A moment bootstrap for the t–J–V model on the square lattice at n = 4/5

Spin-½ electrons move on an infinite two-dimensional lattice, and the operators c are projected so that no site is doubly occupied. The bond vectors, in the lattice basis, are (1,0), (0,1). Each site has four bonds.

  H = Σ_bonds [−t T_ij + V n_i n_j + J(S_i·S_j − (1/4) n_i n_j)],

with T_ij = Σ_σ (c†_iσ c_jσ + h.c.), n_i = n_i↑ + n_i↓ and S_i the spin at i. Here t = 1, V = 0.5 and J = 1. There are n = 4/5 electrons per site, and e is the ground-state energy per site. Which families of operators raise the lower bound on e most?

Bounds on e are rounded outwards (lower ones down, upper ones up), and a tiny safety margin can shift even round values. Gaps and percentages come from the rounded bounds.

For any operators O_a, the matrix ⟨O_a† O_b⟩ is positive semidefinite. The expectation values (moments) of a ground state averaged over the symmetries of H obey this. So the least energy of all symmetric moments that do, and that have the given density, is a lower bound, which a sum of squares certifies. Sites are named by position, so 10 is the site at (1,0). The equation of motion
  [c↑(11), H] = −[c↑(01) + c↑(10) + c↑(12) + c↑(21)] + 0.25 [n(01) + n(10) + n(12) + n(21)] c↑(11) + 0.5([S(01) + S(10) + S(12) + S(21)]·σ c(11))↑ + 0.5 n(11) [c↑(01) + c↑(10) + c↑(12) + c↑(21)] − (S(11)·σ [c(01) + c(10) + c(12) + c(21)])↑
suggests which O to try, with σ the Pauli matrices.

Positive density matrices on single bonds, kept throughout, give e ≥ −1.4001. At that optimum the amplitudes g = ⟨c†_i↑ c_j↑⟩ around a site have Σg² = 4 × 0.100² ≈ 0.040, within Pauli's limit ⟨n↑⟩(1 − ⟨n↑⟩) = 0.400 × 0.600 ≈ 0.240. Operators are taken from windows: those of radius 0 to 6, counted in bonds, around the site 00 hold 1, 5, 13, 25, 41, 61 and 85 sites. Taking as O every c_i and c†_i in the largest window gains nothing at this precision. That optimum has Σg² = 4 × 0.100² ≈ 0.040. The site is empty, spin up or spin down with probabilities 0.200, 0.400 and 0.400, and Cauchy–Schwarz limits Σg² to 0.200 × 0.400 ≈ 0.080.

Upper bounds come from trial states. Uncorrelated sites, filled at random, have energy 0.32. A Fermi sea with one fixed spin direction on each site in a quadrupled cell (a net spin of 0.15 per site, densities that differ by up to 0.51 on equivalent sites) gives e ≤ −0.2249. Separate strips holding 7/8 of the bonds, in matrix-product states of bond dimension 120, give e ≤ −0.4866. A gap is the distance from a lower bound to −0.4866, relative to the energy 0.32 + 0.4866 = 0.8066 gained over the uncorrelated sites.

Each round now tries every remaining family and keeps the best. One-site operators fill the window of radius 3, and the others that of radius 2, which has 16 bonds. Here a pair i, j is a bond; a triple i, j, k is any three connected sites; l is two bonds from i; ñ_i = n_i − 2/3. Adjoints and all spin components are included. The 4-site ρ is the density matrix of the sites 00 01 10 11. Trials above a size limit were skipped. Each entry is the rise of the rounded lower bound, in percent of the distance 0.9135 from −1.4001 to the upper bound, and 0 stands for anything under 0.05.
family | new moments at first | round 1 | round 2 | round 3 | round 4 | round 5
{n_i, S_i, c†_i c_j} | 99 | 16.1 | 0 | 0.5 | 0 | 0
c_i c_j | 24 | 0 | 0.2 | 0.1 | 0 | 0
ñ_i c_j | 104 | 2.0 | 2.2 | 2.9 | kept | kept
S_i c_j | 135 | 66.0 | kept | kept | kept | kept
S_i S_j | 33 | 31.6 | 0 | 0 | 0 | 0
ñ_i ñ_j | 14 | 0 | 0 | 0 | 0 | 0
ñ_i ñ_j c_k | 622 | 1.4 | 0.9 | not tried | not tried | not tried
c_i c_l | 61 | 0 | 0 | 0.3 | 0 | 0
ñ_i c_l | 205 | 0 | 0.1 | 0.6 | 0.6 | kept
S_i c_l | 279 | 0 | 6.9 | kept | kept | kept
4-site ρ | 24 | 53.8 | 3.8 | 1.4 | 0.2 | 0.2
Once S_i c_j is in, the gain from S_i c_l grows from 0% to 6.9%. Most of what 4-site ρ offered in round 1 is also supplied by S_i c_j. Most of what S_i S_j offered in round 1 is also supplied by S_i c_j.

In the ladder each row adds to those above it. The last columns are some uncertified means at one optimum. Sums and limits use their unrounded values.
added | moments | largest matrix | seconds for this solve alone | lower bound | gap | T_ij | S_i·S_j | n_i n_j | Σg² | its Cauchy–Schwarz limit
bonds only | 4 | 2 | <0.1 | −1.4001 | 113% | 0.400 | −0.450 | 0.600 | 0.040 | 0.080
c_i | 51 | 85 | 0.1 | −1.4001 | 113% | 0.400 | −0.450 | 0.600 | 0.040 | 0.080
S_i c_j | 186 | 117 | 0.5 | −0.7969 | 38% | 0.288 | −0.260 | 0.600 | 0.021 | 0.080
S_i c_l | 584 | 169 | 3 | −0.7336 | 31% | 0.285 | −0.231 | 0.600 | 0.020 | 0.080
ñ_i c_j | 794 | 201 | 6 | −0.7071 | 27% | 0.283 | −0.224 | 0.611 | 0.020 | 0.080
ñ_i c_l | 1224 | 253 | 11 | −0.7012 | 27% | 0.281 | −0.223 | 0.613 | 0.020 | 0.080
4-site ρ | 1232 | 253 | 11 | −0.6997 | 26% | 0.283 | −0.220 | 0.614 | 0.020 | 0.080
A spin with four neighbours has Σ_j S_i·S_j ≥ −1.5. In the row 'c_i', a site holds a spin with probability 0.800, which allows −1.200, yet the sum is −1.800. The later rows respect this to 0.01.

From the bound −0.6997 after round 5, leaving out S_i c_j costs 0.1553; c_i costs 0.1082; S_i c_l costs 0.0403; ñ_i c_j costs 0.0178; ñ_i c_l costs 0.0052; 4-site ρ costs 0.0015.

The gap 0.2131 of the best bound splits among the terms of H by the difference of their uncertified means:
term | coefficient per site | mean in the bound | in the best trial state | part of the gap
T_ij | −2 | 0.28324 | 0.22137 | 0.1237
S_i·S_j | 2 | −0.22004 | −0.17922 | 0.0816
n_i n_j | 0.5 | 0.61387 | 0.62901 | 0.0076
These approximate parts add up to 0.2129.

Result: −0.6997 ≤ e ≤ −0.4866, a gap of 26%. The best mean-field energy found, −0.2249, is too high by 0.2617 to 0.4748.